A moment bootstrap for the pair-hopping model on a chain with four-rings and four sites per cell at n = 1

Spin-½ electrons move on an infinite one-dimensional lattice with sites A, B, C and D in each cell. Each cell's bonds, with the far end's cell offset in brackets, are of two types:
  α: A–C, B–D, A–C(1), B–D(1)
  β: C–D, C–D(1)
Coordination numbers are 2 for A and B, and 4 for C and D.

  H = Σ_bonds [−t T_ij − W P_ij] + Σ_sites (U/2) q_i²,

with T_ij = Σ_σ (c†_iσ c_jσ + h.c.), q_i = n_i − 1 and P_ij = c†_i↑ c†_i↓ c_j↓ c_j↑ + h.c. Here t = 1, W = 1 and U = 4. There is n = 1 electron per site, and e is the ground-state energy per site. Which families of operators raise the lower bound on e most?

Bounds on e are rounded outwards (lower ones down, upper ones up). Gaps and percentages come from the rounded bounds.

For any operators O_a, the matrix ⟨O_a† O_b⟩ is positive semidefinite. The expectation values (moments) of a ground state averaged over the symmetries of H, particle–hole included, obey this. So the least energy of all symmetric moments that do, and that have the given density, is a lower bound, which a sum of squares certifies. Sites are named by position, so B1 is site B of cell 1. The equations of motion
  [c↑(A0), H] = 4(n↓(A0) − ½) c↑(A0) − [c↑(C0) + c↑(C1)] − c†↓(A0) [c↓(C0) c↑(C0) + c↓(C1) c↑(C1)],
  [c↑(C1), H] = −[c↑(A0) + c↑(A1) + c↑(D1) + c↑(D2)] + 4(n↓(C1) − ½) c↑(C1) − c†↓(C1) [c↓(A0) c↑(A0) + c↓(A1) c↑(A1) + c↓(D1) c↑(D1) + c↓(D2) c↑(D2)]
suggest which O to try.

Positive density matrices on single bonds, kept throughout, give e ≥ −2.7604. At that optimum the amplitudes g = ⟨c†_i↑ c_j↑⟩ around site C have Σg² = 4 × 0.4983² ≈ 0.993, above Pauli's limit ⟨n↑⟩(1 − ⟨n↑⟩) = 0.500 × 0.500 ≈ 0.250. Operators are taken from windows: those of radius 0 to 4, counted in bonds, around the site A0 hold 1, 3, 8, 14 and 18 sites. Taking as O every c_i and c†_i in the largest window gives −1.4021. That optimum has Σg² = 2 × 0.284² + 2 × 0.155² ≈ 0.209. The site is empty, spin up, spin down or doubly occupied with probabilities 0.0442, 0.4558, 0.4558 and 0.0442, for which Cauchy–Schwarz allows 0.4558(√0.0442 + √0.0442)² ≈ 0.081, so no state has these moments. Adding b_iσ = (2n_i,−σ − 1)c_iσ gives −1.2245. With windows of radius 0, 1, 2, 3 and 4 this bound is −2.7604, −2.1772, −1.2669, −1.2363 and −1.2245.

Upper bounds come from trial states. Uncorrelated sites, filled at random so as to minimize just the on-site terms, have energy 0. A Hartree–Fock state (local spins up to 0.36, hardly any net spin) gives e ≤ −0.7327. Matrix-product states of bond dimension 16, 40 and 100 give e ≤ −0.7691, −0.7888 and −0.7976. A gap is the distance from a lower bound to −0.7976, relative to the energy 0.7976 gained over the uncorrelated sites.

Each round now tries every remaining family and keeps the best. One-site operators fill the window of radius 3, and the others that of radius 2, which has 8 bonds. Here a pair i, j is a bond; a triple i, j, k is any three connected sites; l is two bonds from i; S is the spin. Adjoints and all spin components are included. The 4-site ρ is the density matrix of the sites A0 C0 C1 D1. A ground state also has ⟨[H, O]⟩ = 0, which is tried for number-conserving O of low degree whose equation needs no new moments. Trials above a size limit were skipped. Each entry is the rise of the rounded lower bound, in percent of the distance 0.4269 from −1.2245 to the upper bound, and 0 stands for anything under 0.05.
family | new moments at first | round 1 | round 2 | round 3 | round 4 | round 5 | round 6
{n_i, n_i², S_i, c†_i c_j} | 122 | 24.0 | 2.9 | 0.8 | 0.6 | 0.3 | 0.3
{c_i c_i, c_i c_j} | 43 | 32.1 | 4.3 | 0.6 | 1.1 | 0.6 | 0.5
q_i c_j | 85 | 41.6 | 8.6 | 2.4 | 2.4 | 1.1 | 0.8
S_i c_j | 99 | 21.0 | 5.6 | 5.9 | kept | kept | kept
c†_i c_j c_j | 83 | 62.1 | kept | kept | kept | kept | kept
S_i S_j | 32 | 0 | 0 | 0 | 0 | 0 | 0
S_i b_j | 99 | 21.1 | 4.7 | 4.0 | 3.0 | kept | kept
q_i q_j c_k | 480 | 0 | 0.9 | 0.8 | 0.4 | 0.3 | not tried
q_i c_l | 124 | 0.1 | 1.0 | 0.5 | 0.6 | 0.4 | 0.3
S_i c_l | 145 | 0.5 | 4.3 | 3.3 | 2.5 | 2.7 | kept
4-site ρ | 256 | 49.3 | 9.1 | kept | kept | kept | kept
⟨[H, O]⟩ = 0 | 0 | no equations | 0.1 | 0.1 | 0.5 | 0.2 | 0.2
Once c†_i c_j c_j is in, the gain from S_i c_l grows from 0.5% to 4.3%. Once c†_i c_j c_j is in, the gain from q_i q_j c_k grows from 0% to 0.9%. Most of what 4-site ρ offered in round 1 is also supplied by c†_i c_j c_j. Most of what q_i c_j offered in round 1 is also supplied by c†_i c_j c_j.

In the ladder each row adds to those above it. The last columns are some uncertified means at one optimum. Sums and limits use their unrounded values.
added | moments | largest matrix | seconds for this solve alone | lower bound | gap | q_i² on A and B | q_i² on C and D | T_ij on α | P_ij on α | T_ij on β | Σg² | its Cauchy–Schwarz limit
bonds only | 14 | 4 | <0.1 | −2.7604 | 246% | 0.459 | 0.459 | 1.993 | 0.459 | 1.993 | 0.993 | 0.248
c_i | 24 | 18 | <0.1 | −1.4021 | 76% | 0.088 | 0.088 | 1.136 | 0.088 | 0.621 | 0.209 | 0.081
b_i | 52 | 36 | <0.1 | −1.2245 | 54% | 0.393 | 0.393 | 1.137 | 0.393 | 0.568 | 0.202 | 0.239
c†_i c_j c_j | 135 | 52 | <0.1 | −0.9595 | 20% | 0.230 | 0.305 | 0.983 | 0.153 | 0.599 | 0.166 | 0.212
4-site ρ | 377 | 52 | 0.4 | −0.9206 | 15% | 0.210 | 0.280 | 0.972 | 0.103 | 0.605 | 0.164 | 0.202
S_i c_j | 484 | 68 | 0.4 | −0.8952 | 12% | 0.236 | 0.308 | 0.998 | 0.115 | 0.571 | 0.165 | 0.213
S_i b_j | 629 | 84 | 0.5 | −0.8825 | 11% | 0.241 | 0.314 | 1.000 | 0.111 | 0.581 | 0.167 | 0.215
S_i c_l | 962 | 108 | 0.9 | −0.8709 | 9.2% | 0.246 | 0.315 | 0.997 | 0.115 | 0.571 | 0.165 | 0.216
q_i c_j | 1140 | 124 | 2 | −0.8676 | 8.8% | 0.243 | 0.311 | 0.994 | 0.110 | 0.572 | 0.165 | 0.214
A spin with four neighbours has Σ_j S_i·S_j ≥ −1.5. In the row '4-site ρ', site C holds a spin with probability 0.720, which allows −1.080, yet the sum is −1.210. The later rows respect this to 0.01 at that site.

From the bound −0.8676 after round 6, leaving out c_i costs 0.1244; b_i costs 0.0900; c†_i c_j c_j costs 0.0382; S_i c_j costs 0.0130; S_i c_l costs 0.0103; 4-site ρ costs 0.0098; S_i b_j costs 0.0077; q_i c_j costs 0.0033.

The gap 0.0700 of the best bound splits among the terms of H by the difference of their uncertified means:
term | coefficient per site | mean in the bound | in the best trial state | part of the gap
q_i² on A and B | 1 | 0.2425 | 0.2305 | −0.012
q_i² on C and D | 1 | 0.3112 | 0.2940 | −0.017
T_ij on α bonds | −1 | 0.9944 | 0.9454 | 0.049
P_ij on α bonds | −1 | 0.1099 | 0.0920 | 0.018
T_ij on β bonds | −0.5 | 0.5721 | 0.5305 | 0.021
P_ij on β bonds | −0.5 | 0.0619 | 0.0391 | 0.011

Result: −0.8676 ≤ e ≤ −0.7976, a gap of 8.8%. The best mean-field energy found, −0.7327, is too high by 0.0649 to 0.1349.